Stability against breakup of charges (−1, −1, −1, +2, +2) of masses (10, 3, 2, 1.5, 1)

Five point charges move in continuous three-dimensional space, with H = Σ pᵢ²/2mᵢ + Σᵢ<ⱼ qᵢqⱼ/rᵢⱼ and ħ = 1. Particles 1 to 5 have charges −1, −1, −1, +2, +2 and masses 10, 3, 2, 1.5, 1. E is the bottom of the spectrum, at zero total momentum. Labels such as 14 name groups of particles. Is there a bound state, and by how much?

All bounds are rounded outwards (lower ones down, upper ones up), with T and the required −V rounded up. Percentages come from the printed numbers and, except the first trial function's, are rounded down.

By the HVZ theorem the continuum starts at the lowest breakup into two fragments. A trial energy proves binding only against lower bounds on those. A fragment with no attraction counts as 0, and a pair with attraction −g/r and ν = 1/mᵢ + 1/mⱼ has −g²/(2ν). Triples are bounded below by a verified local energy (Barta) or by their pairs, and quadruples by a splitting into triples. Upper bounds come from Gaussians or from their own breakups. Rounded outwards:
14: g = 2, ν = 23/30, energy [−2.6087, −2.6086]
15: g = 2, ν = 1.1, energy [−1.8182, −1.8181]
24: g = 2, ν = 1, energy −2
25: g = 2, ν = 4/3, energy −1.5
34: g = 2, ν = 7/6, energy [−1.7143, −1.7142]
35: g = 2, ν = 1.5, energy [−1.3334, −1.3333]
124: [−3.6094, −3.6033], at least 38% below its pair 14
125: [−2.6456, −2.6404], at least 45% below its pair 15
134: [−3.3827, −3.3759], at least 29% below its pair 14
135: [−2.4901, −2.4853], at least 36% below its pair 15
145: [−2.6128, −2.6086], not shown to be below its pair 14
234: [−2.7947, −2.7896], at least 39% below its pair 24
235: [−2.1699, −2.1655], at least 44% below its pair 25
245: [−2.0041, −2.0000], not shown to be below its pair 24
345: [−1.7179, −1.7142], not shown to be below its pair 34
1234: [−3.8064, −3.6033]
1235: [−2.8593, −2.6480]
1245: [−4.8892, −4.1086]
1345: [−4.4141, −3.9420]
2345: [−3.7791, −3.3333]

The breakups are:
fragments | their charges | energy
124 + 35 | 0, +1 | [−4.9428, −4.9366]
134 + 25 | 0, +1 | [−4.8827, −4.8759]
235 + 14 | 0, +1 | [−4.7786, −4.7741]
234 + 15 | 0, +1 | [−4.6129, −4.6077]
135 + 24 | 0, +1 | [−4.4901, −4.4853]
125 + 34 | 0, +1 | [−4.3599, −4.3546]
1245 + 3 | +2, −1 | [−4.8892, −4.1086]
1345 + 2 | +2, −1 | [−4.4141, −3.9420]
1234 + 5 | −1, +2 | [−3.8064, −3.6033]
2345 + 1 | +2, −1 | [−3.7791, −3.3333]
1235 + 4 | −1, +2 | [−2.8593, −2.6480]
145 + 23 | +3, −2 | [−2.6128, −2.6086]
245 + 13 | +3, −2 | [−2.0041, −2.0000]
345 + 12 | +3, −2 | [−1.7179, −1.7142]
123 + 45 | −3, +4 | 0
The lowest is 124 + 35.

A first trial function is exp(−Σ aᵢⱼrᵢⱼ²), with a₁₄ = 1.8, a₁₅ = 0.0063, a₂₄ = 0.0076, a₂₅ = 0.63, a₃₄ = 0.30, a₃₅ = 0.0034 and the rest zero. Its kinetic energy is (3/2)Σaν ≈ (3/2)(1.8 × 23/30 + 0.0063 × 1.1 + 0.0076 × 1 + 0.63 × 4/3 + 0.30 × 7/6 + 0.0034 × 1.5) ≈ 3.88. Each ⟨1/r⟩ is √(8/(πΩ)), where Ω is the pair's resistance in a network of conductances aᵢⱼ: Ω₁₂ = 58.65, Ω₁₃ = 3.853, Ω₁₄ = 0.5543, Ω₁₅ = 58.46, Ω₂₃ = 60.51, Ω₂₄ = 58.50, Ω₂₅ = 1.577, Ω₃₄ = 3.303, Ω₃₅ = 60.31, Ω₄₅ = 58.31. The potential energy is 0.2084 + 0.8130 − 2 × 2.143 − 2 × 0.2087 + 0.2051 − 2 × 0.2086 − 2 × 1.271 − 2 × 0.8780 − 2 × 0.2055 + 4 × 0.2090 ≈ −7.77. The total, about −3.89, is 21% short of −4.9428.

Sums of such Gaussians, with every aᵢⱼ locally optimized as a random search adds terms, under a growing cap on their widths, give in ball arithmetic the upper bounds U. Margins are relative, and rounded down.
Gaussians | U | margin below −4.9428 | below −4.9366 (no proof) | seconds
1 | −4.05 | −18.1% | −18.0% | 0.07
4 | −4.67 | −5.52% | −5.41% | 0.4
12 | −4.83 | −2.29% | −2.16% | 1.2
35 | −4.8727 | −1.42% | −1.30% | 2.7
100 | −5.1869 | 4.93% | 5.07% | 7.3
300 | −5.2177 | 5.56% | 5.69% | 27

U first passes −4.9428 with 100 Gaussians. The system is bound, by at least 0.274. A separate splitting of H into triples gives E ≥ −7.133, so the binding energy is at most 2.20.

In the last trial state (⟨1/r⟩ is rounded so as to raise the energy, and ⟨r⟩ is uncertified):
pairs | qᵢqⱼ | ⟨1/r⟩ | ⟨r⟩ | ⟨r⟩ of the pair alone
12 | +1 | 1.2433 | 1.04 | –
13 | +1 | 1.0877 | 1.20 | –
14 | −2 | 2.2110 | 0.709 | 0.575
15 | −2 | 1.1917 | 1.25 | 0.825
23 | +1 | 0.95077 | 1.36 | –
24 | −2 | 1.5022 | 1.02 | 0.750
25 | −2 | 1.2310 | 1.21 | 1.00
34 | −2 | 1.2418 | 1.20 | 0.875
35 | −2 | 1.1831 | 1.24 | 1.13
45 | +4 | 0.85128 | 1.47 | –
Its potential energy is thus V ≤ −10.434, and its kinetic energy is found to be T ≤ 3.3748/m₁ + 1.7736/m₂ + 1.2532/m₃ + 3.3911/m₄ + 1.4018/m₅. For other masses the same state, best dilated, gives E ≤ −V²/(4T). That proves binding if it's below each breakup whose fragments don't have opposite charges, since a 1/r tail binds any that do. For a fragment of three or more, lighter particles keep the lower bound, and ones f times as heavy at worst multiply it by f. For example:
change | T | E ≤ | those breakups ≥ | verdict
m₁ × 0.8 | 5.3022 | −5.133 | −4.943 (124 + 35) | bound
m₁ × 1.25 | 5.1504 | −5.284 | −5.846 (124 + 35) | undecided
m₂ × 0.8 | 5.3657 | −5.072 | −4.943 (124 + 35) | bound
m₂ × 1.25 | 5.0996 | −5.337 | −5.846 (124 + 35) | undecided
m₃ × 0.8 | 5.3745 | −5.064 | −4.883 (134 + 25) | bound
m₃ × 1.25 | 5.0925 | −5.344 | −5.729 (134 + 25) | undecided
m₄ × 0.8 | 5.7830 | −4.706 | −4.943 (124 + 35) | undecided
m₄ × 1.25 | 4.7657 | −5.711 | −5.846 (124 + 35) | undecided
m₅ × 0.8 | 5.5683 | −4.887 | −4.779 (14 + 235) | bound
m₅ × 1.25 | 4.9375 | −5.512 | −5.322 (14 + 235) | bound
At the original masses it's enough that −V ≥ 10.157 > √(4 × 5.2179 × 4.9428). The repulsions add up to at most 6.687 and can only raise thresholds, so they could all be 4.1% stronger.